# Completing a square for each off-diagonal term: one C–N σ bond and one lone pair of the molecule CH₄ClNO (SMILES NCOCl) with its N–C bond stretched to 1.85 Å

The molecule CH₄ClNO (SMILES NCOCl), with its N–C bond stretched from 1.42 to 1.85 Å. We keep 4 electrons in 3 localized RHF/6-31G orbitals, and freeze the other 38. Filled in the mean field: 1 = σ(N–C), 2 = sp(N). Empty: 3 = σ*(N–C). Only the repulsion integrals that round to at least 30 millihartree in size are kept, and the mean field of the others is included in h.

H = Σ h_pq E_pq + ½ Σ (pq|rs) (E_pq E_rs − δ_qr E_ps), where E_pq = a†_p↑ a_q↑ + a†_p↓ a_q↓. It is defined by these rounded integrals, in units of 5 millihartree, with h_pq = h_qp and (pq|rs) = (qp|rs) = (rs|pq). Any others are zero.
h11 = −414, h22 = −422, h33 = −311, h12 = −17, h13 = −68
(11|11) = 116, (11|22) = 94, (11|33) = 111, (22|22) = 145, (22|33) = 91, (33|33) = 115
(12|12) = 6, (13|13) = 34, (23|23) = 6
(11|13) = 7, (22|13) = 31

Proved bounds are rounded outwards, the gaps between them come from the printed numbers, and a number after “at most” is rounded up. Means, estimates and other approximate numbers below are rounded one at a time, so a list of them can miss its exact total in the last digit, and one that shows as zero may just be small. The bounds and gains that are used to compare choices come from unrounded coefficients, so a proof with rounded ones can differ from them. Choices that are combined are tuned again together, so their gains do not simply add.

The aim is to bound the lowest energy E with two up and two down electrons from below, by using the Cauchy–Schwarz inequality to trade every term that moves electrons for terms that only count them.

## A trial state

H is small enough to diagonalize numerically, so we use the ground state and its energy to choose a short trial state, allowing up to nine configurations and 30 determinants in all. For an upper bound, mix these configurations, where |↑↓2⟩ means a†_1↑ a†_2↓ a†_3↑ a†_3↓ acting on the vacuum, and so on:
φ1 = |220⟩
φ2 = |022⟩
φ3 = |202⟩
φ4 = |↑↓2⟩ − |↓↑2⟩
φ5 = |↑2↓⟩ − |↓2↑⟩
The determinant |220⟩ has the energy −2·414 − 2·422 + 116 + 145 + 4·94 − 2·6 = −1047. By the Slater–Condon rules, the lower triangle of ⟨φi|H + 1047|φj⟩ is
φ1: 0
φ2: 34, 193
φ3: 6, 6, 204
φ4: 0, −34, −34, 336
φ5: 2, −12, 0, 0, 252
Take ψ = 50 φ1 − 9 φ2 − φ3 − φ4 − φ5. Then ⟨ψ|H + 1047|ψ⟩ = −15763 and ⟨ψ|ψ⟩ = 2586, so E ≤ −1047 − 15763/2586 ≤ −1053.09.

## The terms to pay for

Write a1 = a_1↑ and b1 = a_1↓, x1 = a1†a1 and y1 = b1†b1 for their occupations, x1′ = 1 − x1, and so on. Let D be the part of H that is diagonal in these occupations. The ground state can be taken even or odd under reversing all spins. Then a term and its mirror image have the same mean, so we add their coefficients, and we average over each determinant and its mirror image. Measured from −1047, D has the values
|220⟩ 0, |2↑↓⟩ 63, |↑2↓⟩ 92, |↑↓2⟩ 162, |022⟩ 193, |202⟩ 204

The amplitude of a single hop can depend on the other occupations. Wherever the hop can act, we can rewrite it by using x + x′ = 1 and the fixed numbers of electrons: the x′ add up to 1 and the y′ add up to 1. We choose the form whose pieces will be cheapest, which usually means factors that are rarely 1 in ψ:
a2†a1: −34 becomes −34 y1′ − 34 y2′ − 34 y3′
a3†a1: −136 + 14 y1 + 62 x2 + 62 y2 becomes −12 y1′ − 60 y2′ + 2 y3′

The rest of H is then Σ t (X + X†), with these terms.

| term | X | t | 2t ⟨X⟩ in ψ |
| --- | --- | --- | --- |
| 1 | a1†b2†b1a2 | 6 | 0.00 |
| 2 | a1†b3†b1a3 | 34 | 0.03 |
| 3 | a2†b2†b1a1 | 6 | 0.04 |
| 4 | a2†b3†b2a3 | 6 | 0.00 |
| 5 | a3†b3†b1a1 | 34 | −11.83 |
| 6 | a3†b3†b2a2 | 6 | −0.23 |
| 7 | y1′a2†a1 | −34 | −0.24 |
| 8 | y2′a2†a1 | −34 | −0.03 |
| 9 | y3′a2†a1 | −34 | 0.00 |
| 10 | y1′a3†a1 | −12 | −0.08 |
| 11 | y2′a3†a1 | −60 | 0.00 |
| 12 | y3′a3†a1 | 2 | −0.08 |

## Choosing how to factor each term

If X = ±A†B, and α and β are positive with αβ ≥ t², then
α A†A + β B†B + t (X + X†) = (αA ± tB)†(αA ± tB)/α + (β − t²/α) B†B ≥ 0.
So the term can be traded for −α A†A − β B†B, which is diagonal. In a state where these two have the means p and q, the best ratio is α/β = q/p, and the trade costs 2|t| √(pq). We want the factoring with the smallest pq, among those with at most two fermion operators in each factor. To estimate p and q, use ψ, adding 0.001 to the probability of every determinant, without normalizing again, so that none is free.

Term 2, a1†b3†b1a3:
(b3a1)†(b1a3): ⟨x1y3⟩ ≈ 0.0052 and ⟨x3y1⟩ ≈ 0.0052, which costs about 0.35
−(b1†a1)†(b3†a3): ⟨x1y1′⟩ ≈ 0.003 and ⟨x3y3′⟩ ≈ 0.002, which costs about 0.17
(a3†a1)†(b3†b1): ⟨x1x3′⟩ ≈ 0.9701 and ⟨y1y3′⟩ ≈ 0.9701, which costs about 65.97
(b1†b3)†(a1†a3): ⟨y1′y3⟩ ≈ 0.0351 and ⟨x1′x3⟩ ≈ 0.0351, which costs about 2.39
−(a3†b3)†(a1†b1): ⟨x3′y3⟩ ≈ 0.002 and ⟨x1′y1⟩ ≈ 0.003, which costs about 0.17
(a3†b1†)†(a1†b3†): ⟨x3′y1′⟩ ≈ 0.00139 and ⟨x1′y3′⟩ ≈ 0.00139, which costs about 0.09
Take (a3†b1†)†(a1†b3†).

Term 5, a3†b3†b1a1:
(b3a3)†(b1a1): ⟨x3y3⟩ ≈ 0.0365 and ⟨x1y1⟩ ≈ 0.9711, which costs about 12.80
−(b1†a3)†(b3†a1): ⟨x3y1′⟩ ≈ 0.0337 and ⟨x1y3′⟩ ≈ 0.9687, which costs about 12.29
(a1†a3)†(b3†b1): ⟨x1′x3⟩ ≈ 0.0351 and ⟨y1y3′⟩ ≈ 0.9701, which costs about 12.55
(b1†b3)†(a3†a1): ⟨y1′y3⟩ ≈ 0.0351 and ⟨x1x3′⟩ ≈ 0.9701, which costs about 12.55
−(a1†b3)†(a3†b1): ⟨x1′y3⟩ ≈ 0.0337 and ⟨x3′y1⟩ ≈ 0.9687, which costs about 12.29
(a1†b1†)†(a3†b3†): ⟨x1′y1′⟩ ≈ 0.03232 and ⟨x3′y3′⟩ ≈ 0.96774, which costs about 12.03
Take (a1†b1†)†(a3†b3†).

Term 7, y1′a2†a1:
(b1†a2)†(b1†a1): ⟨x2y1′⟩ ≈ 0.0337 and ⟨x1y1′⟩ ≈ 0.0028, which costs about 0.66
−(a1†b1†)†(a2†b1†): ⟨x1′y1′⟩ ≈ 0.0323 and ⟨x2′y1′⟩ ≈ 0.0014, which costs about 0.46
(y1′)†(a2†a1): ⟨y1′⟩ ≈ 0.03510 and ⟨x1x2′⟩ ≈ 0.00377, which costs about 0.78
(a1†a2)†(y1′): ⟨x1′x2⟩ ≈ 0.0351 and ⟨y1′⟩ ≈ 0.0351, which costs about 2.39
Take −(a1†b1†)†(a2†b1†).

Term 11, y2′a3†a1:
(b2†a3)†(b2†a1): ⟨x3y2′⟩ ≈ 0.0028 and ⟨x1y2′⟩ ≈ 0.0024, which costs about 0.31
−(a1†b2†)†(a3†b2†): ⟨x1′y2′⟩ ≈ 0.0014 and ⟨x3′y2′⟩ ≈ 0.0010, which costs about 0.14
(y2′)†(a3†a1): ⟨y2′⟩ ≈ 0.00377 and ⟨x1x3′⟩ ≈ 0.97013, which costs about 7.26
(a1†a3)†(y2′): ⟨x1′x3⟩ ≈ 0.03510 and ⟨y2′⟩ ≈ 0.00377, which costs about 1.38
Take −(a1†b2†)†(a3†b2†).

## Balancing the squares

Factor the other terms by the same rule. The bound will be the lowest value of what is left of D, so no determinant may be lowered too far. Each proof is tuned with a small margin for rounding and a slight preference for small α and β, which can lower its bound a little. With the ratios that suit ψ, |202⟩ would be left at about −17.5. Shifting the ratios numerically, to make the lowest value as high as possible, gives these.

| term | t | X | α A†A | β B†B | slack in ψ |
| --- | --- | --- | --- | --- | --- |
| 1 | 6 | (a2†b1†)†(a1†b2†) | 6 x2′y1′ | 6 x1′y2′ | 0.01 |
| 2 | 34 | (a3†b1†)†(a1†b3†) | 34 x3′y1′ | 34 x1′y3′ | 0.05 |
| 3 | 6 | (a1†b1†)†(a2†b2†) | 1.29 x1′y1′ | 28 x2′y2′ | 0.09 |
| 4 | 6 | (a3†b2†)†(a2†b3†) | 6 x3′y2′ | 6 x2′y3′ | 0.00 |
| 5 | 34 | (a1†b1†)†(a3†b3†) | 189 x1′y1′ | 6.12 x3′y3′ | 0.00 |
| 6 | 6 | (a2†b2†)†(a3†b3†) | 157 x2′y2′ | 0.23 x3′y3′ | 0.05 |
| 7 | −34 | −(a1†b1†)†(a2†b1†) | 5.17 x1′y1′ | 224 x2′y1′ | 0.01 |
| 8 | −34 | −(a1†b2†)†(a2†b2†) | 47.8 x1′y2′ | 24.19 x2′y2′ | 0.00 |
| 9 | −34 | −(a1†b3†)†(a2†b3†) | 20.54 x1′y3′ | 56.3 x2′y3′ | 0.01 |
| 10 | −12 | −(a1†b1†)†(a3†b1†) | 2.59 x1′y1′ | 55.8 x3′y1′ | 0.02 |
| 11 | −60 | −(a1†b2†)†(a3†b2†) | 51.43 x1′y2′ | 70 x3′y2′ | 0.02 |
| 12 | 2 | −(a1†b3†)†(a3†b3†) | 51 x1′y3′ | 0.08 x3′y3′ | 0.02 |

What is left of D is
|220⟩ −6.43, |2↑↓⟩ −6.15, |↑2↓⟩ −5.67, |↑↓2⟩ −5.615, |022⟩ −5.05, |202⟩ −5.19
Its lowest value gives E ≥ −1047 − 6.43 = −1053.43. That is at most 0.34 below the upper bound. The slacks in the table account for 0.28, and determinants that are left above the lowest for 0.04. Rounding accounts for the remaining 0.02.

## Looking for better squares

No ratios can do much better with these squares, because they can't rule out a mixture of determinants with about these probabilities, each including its mirror image, in which the terms lower the energy by as much as the squares allow:
|220⟩ 0.963, |2↑↓⟩ 0.0010, |↑2↓⟩ 0.0028, |↑↓2⟩ 0.0014, |022⟩ 0.031, |202⟩ 0.0014
These are rounded, and any under 0.000001 are left out, so they may not add up to exactly 1.

A new square can help only if it rules that mixture out.
- Another factoring can help only if its pq is smaller for the mixture.
- Putting 1 = a†a + aa† between A† and B, for any spin orbital, gives factors with one more fermion operator, which lower fewer determinants.
- A square of two products lets its term lower the energy, whatever its sign in ψ. If the term doesn't really lower the energy, add a third product that cancels the other two on ψ. Its cross terms change other terms' coefficients.

For each term, we scan all the other factorings, and all the ways to insert 1 just once in its present factoring, to find which cost least for the mixture. We also scan the terms' factors for a third product that cancels well. The candidates are the most promising few of each kind, judged by their costs and by the terms' signs in ψ.

With the best unrounded ratios, the squares so far give about −1053.38. Here are the candidates that the scan picks, with costs from the unrounded probabilities, and each with the rise from that when all the ratios are balanced again (computed, not proved).
1. Factor some of term 1 as −(b1†a1)†(b2†a2). Its cost for the mixture goes from 0.01 to 0.02. Rise: 0.00.
2. Square a3†b1† + a1†b3† + 0.22 a1†b1† for term 2. That term's full cost for the mixture is 0.10, and it contributes 0.03 in ψ. Rise: 0.08.
3. Square a1†b1† + a2†b2† + 0.2 a3†b3† for term 3. That term's full cost for the mixture is 0.08, and it contributes 0.04 in ψ. Rise: 0.14.
4. Factor some of term 4 as −(b2†a2)†(b3†a3). Its cost for the mixture goes from 0.01 to 0.02. Rise: 0.00.
5. Square a1†b1† + a3†b1† + 0.16 a3†b3† for term 10. That term's full cost for the mixture is 0.16, and it contributes −0.08 in ψ. Rise: 0.00.
We add them in turn, largest rise first, and keep up to four that each gain more than 0.03 plus 6% of the gap to the upper bound, both alone and on top of those already kept. If together they close less than 15% of that gap, we keep none.
Take candidates 2 and 3, for a bound of about −1053.16.

We scan again, and try four candidates, but none adds enough to keep. The best would raise the bound by about 0.01 (computed, not proved).

## The improved proof

With |A|² = A†A, subtract
30|a1†b1† + a2†b2† + 0.2 a3†b3†|², which takes 30 x1′y1′ + 30 x2′y2′ + 1.2 x3′y3′ from D
27.3|a3†b1† + a1†b3† + 0.22 a1†b1†|², which takes 27.3 x3′y1′ + 27.3 x1′y3′ + 1.32132 x1′y1′ from D
That leaves t = 6.7 for term 2, t = −24 for term 3, t = 28 for term 5, t = 0 for term 6 and t = 0.012 for term 10.

| term | t | X | α A†A | β B†B | slack in ψ |
| --- | --- | --- | --- | --- | --- |
| 1 | 6 | (a2†b1†)†(a1†b2†) | 6 x2′y1′ | 6 x1′y2′ | 0.01 |
| 2 | 6.7 | (a3†b1†)†(a1†b3†) | 6.7 x3′y1′ | 6.7 x1′y3′ | 0.01 |
| 3 | −24 | (a1†b1†)†(a2†b2†) | 3.87 x1′y1′ | 149 x2′y2′ | 0.01 |
| 4 | 6 | (a3†b2†)†(a2†b3†) | 6 x3′y2′ | 6 x2′y3′ | 0.00 |
| 5 | 28 | (a1†b1†)†(a3†b3†) | 158 x1′y1′ | 4.97 x3′y3′ | 0.01 |
| 7 | −34 | −(a1†b1†)†(a2†b1†) | 4.78 x1′y1′ | 242 x2′y1′ | 0.01 |
| 8 | −34 | −(a1†b2†)†(a2†b2†) | 38.8 x1′y2′ | 29.8 x2′y2′ | 0.00 |
| 9 | −34 | −(a1†b3†)†(a2†b3†) | 28.98 x1′y3′ | 39.9 x2′y3′ | 0.01 |
| 10 | 0.012 | −(a1†b1†)†(a3†b1†) | 0.01 x1′y1′ | 0.1 x3′y1′ | 0.00 |
| 11 | −60 | −(a1†b2†)†(a3†b2†) | 41.87 x1′y2′ | 86 x3′y2′ | 0.02 |
| 12 | 2 | −(a1†b3†)†(a3†b3†) | 98 x1′y3′ | 0.05 x3′y3′ | 0.01 |

What is left of D is
|220⟩ −6.22, |2↑↓⟩ −5.95, |↑2↓⟩ −5.54, |↑↓2⟩ −5.335, |022⟩ −4.98132, |202⟩ −4.8
Its lowest value gives E ≥ −1047 − 6.22 = −1053.22. That is at most 0.13 below the upper bound. The slacks in the table account for 0.09, the squares of three products for 0.00, and determinants that are left above the lowest for 0.04.

## Result

So −1053.22 ≤ E ≤ −1053.09 is proved for this Hamiltonian. The window is 0.13 wide (about 0.65 millihartree), against the 6.09 by which the upper bound lies below the lowest determinant. Diagonalizing in floating point gives E ≈ −1053.14, which isn't part of the proof.